Density-matrix conditions for a 12-site piece of the triangular lattice in the Hubbard model

The sites, with one orbital each, lie on a triangular grid:

   1
 2   3   4       5
       6   7   8   9
    10  11  12

The 19 nearest-neighbour bonds are 1–2–3–4, 6–7–8–9, 10–11–12, 1–3, 3–6, 4–6, 4–7, 5–8, 5–9, 6–10, 6–11, 7–11, 7–12 and 8–12. The Hamiltonian is H = −t Σ hᵢⱼ + U Σ nᵢ↑nᵢ↓, where hᵢⱼ = Σσ (c†ᵢσ cⱼσ + h.c.) hops along a bond. Here t = 1 and U = 8, so energies are in units of t.

We bound E₀, the lowest energy of this finite lattice model with 12 electrons and any spin, by minimizing ⟨H⟩ under conditions that every two-electron density matrix obeys. The dual solutions are verified in interval arithmetic.

Bounds are rounded outwards (lower ones down, upper ones up, after a tiny safety margin that can shift even round values). Gaps, gains and their percentages come from the printed numbers.

The one-electron levels are −3.696, −2.391, −1.863, −0.773, −0.683, 1 (four times), 1.345, 1.897 and 2.164, so 12 free electrons leave an open shell, with two in the four orbitals at 1. The best determinant found, which breaks spin symmetry with |n↑ − n↓| up to 0.97, gives E₀ ≤ −3.450 and a Lanczos vector of spin 0 over 853,776 determinants gives E₀ ≤ −4.590, a correlation energy of 1.140.

Averaged over spin rotations and the four permutations of the sites that preserve H, the one- and two-electron density matrices have 2967 distinct entries, which fix ⟨H⟩ and are tied by ⟨Σnᵢ⟩ = 12 and ⟨c†c(Σnᵢ − 12)⟩ = 0. Condition D asks for ⟨A†A⟩ ≥ 0 for every combination A of products cc, which gives blocks of 78 singlet and 66 triplet pairs. Alone, it lets all 66 electron pairs take the ground state of two electrons with the one-body terms divided by 11. That energy is at least −0.5895 for a singlet and −0.5534 for a triplet, so E₀ ≥ 66×(−0.5895) = −38.9070. This puts 10.49 electrons in one orbital.

Q does the same for c†c†, and G for c†c less a constant, with 144 charge and 144 spin operators. T1 and T2 ask for ⟨A†A + AA†⟩ ≥ 0 with A made of ccc or of c†cc, in which three-electron terms cancel. Here their terms lie on at most two sites or on one of the 33 connected triples. Symmetry splits the blocks further.

conditions | largest block | seconds | E₀ ≥ | gap/correlation energy
DQ | 57 | 8.0 | −10.125 | 486%
DG | 102 | 11 | −6.262 | 147%
DQG | 102 | 14 | −6.024 | 126%
DQG + T1 | 148 | 18 | −5.380 | 69%
DQG + T2 terms within a bond | 106 | 15 | −5.861 | 111%
DQG + T2 terms on any two sites | 286 | 23 | −5.359 | 67%
DQG + T1 + T2 | 454 | 68 | −5.007 | 37%

The optima found violate the missing conditions by these lowest eigenvalues, for A with a unit vector of coefficients over distinct products of spin orbitals.

optimum | Q (singlet, triplet) | G (charge, spin) | T1 (spin ½, 3/2) | T2 (spin ½, 3/2)
D | −4.6, −4.6 | −13, −52 | −4.4, −3.9 | −35, −36
DQ | imposed | −0.78, −1.0 | −0.17, −0.095 | −1.0, −1.1
DG | −0.098, −0.046 | imposed | −0.093, −0.043 | −0.13, −0.093
DQG | imposed | imposed | −0.11, −0.057 | −0.14, −0.091
DQG + T1 | imposed | imposed | imposed | −0.056, −0.060

A most violated T2 operator at the DQG optimum has 0.2%, 69.3% and 30.5% of its weight on one, two and three sites. Of the 1.017 that T1 and T2 gain together, T1 alone brings 63% and T2 within bonds 16%. Taking one block out of DQG lowers its unrounded bound by 0.542 for G's spin block, 0.216 for Q's singlets, 0.180 for D's singlets, 0.157 for G's charge block and 0.003 for Q's triplets, and by under 0.001 for D's triplets. Some of the uncertified optimal moments compare with the symmetry-averaged trial state's as follows.

moment | DQ | DQG | all five | trial state
⟨n₁⟩ | 0.997 | 1.001 | 0.996 | 0.989
⟨n₃⟩ | 1.000 | 0.999 | 1.000 | 1.004
⟨n₄⟩ | 1.005 | 1.005 | 1.009 | 1.011
⟨n₅⟩ | 0.998 | 1.001 | 0.995 | 0.989
⟨n₆⟩ | 0.992 | 0.988 | 1.002 | 1.024
⟨n₁↑n₁↓⟩ | 0.023 | 0.037 | 0.034 | 0.029
⟨n₃↑n₃↓⟩ | 0.035 | 0.048 | 0.058 | 0.051
⟨n₄↑n₄↓⟩ | 0.037 | 0.052 | 0.054 | 0.048
⟨n₅↑n₅↓⟩ | 0.024 | 0.037 | 0.034 | 0.029
⟨n₆↑n₆↓⟩ | 0.038 | 0.056 | 0.066 | 0.063
⟨h₁₂⟩ | 1.039 | 0.679 | 0.677 | 0.898
⟨h₁₃⟩ | 0.626 | 0.509 | 0.422 | 0.250
⟨h₃₄⟩ | 0.697 | 0.568 | 0.573 | 0.642
⟨h₃₆⟩ | 0.585 | 0.537 | 0.574 | 0.547
⟨h₄₆⟩ | 0.727 | 0.515 | 0.372 | 0.123
⟨S₁·S₂⟩ | −1.416 | −0.421 | −0.419 | −0.686
⟨S₁·S₃⟩ | −0.632 | −0.201 | −0.135 | −0.002
⟨S₃·S₄⟩ | −0.528 | −0.221 | −0.281 | −0.433
⟨S₃·S₆⟩ | −0.343 | −0.193 | −0.261 | −0.327
natural occupation 5 | 1.755 | 1.478 | 1.401 | 1.361
natural occupation 6 | 0.680 | 0.783 | 0.838 | 0.993
natural occupation 7 | 0.633 | 0.720 | 0.767 | 0.929
natural occupation 8 | 0.478 | 0.663 | 0.657 | 0.621

As U varies, the first three rungs give these lower bounds.

U | best determinant | trial spin | E₀ ≤ | DQ | DG | DQG | last gap/correlation energy
−4 | −31.274 | 0 | −33.014 | −264.001 | −34.113 | −33.655 | 37%
1 | −13.960 | 0 | −14.089 | −14.885 | −14.335 | −14.214 | 97%
2 | −11.203 | 0 | −11.719 | −13.700 | −12.396 | −12.165 | 86%
4 | −6.608 | 0 | −8.124 | −12.100 | −9.536 | −9.263 | 75%
8 | −3.450 | 0 | −4.590 | −10.125 | −6.262 | −6.024 | 126%
16 | −1.744 | 0 | −2.412 | −7.903 | −3.542 | −3.423 | 151%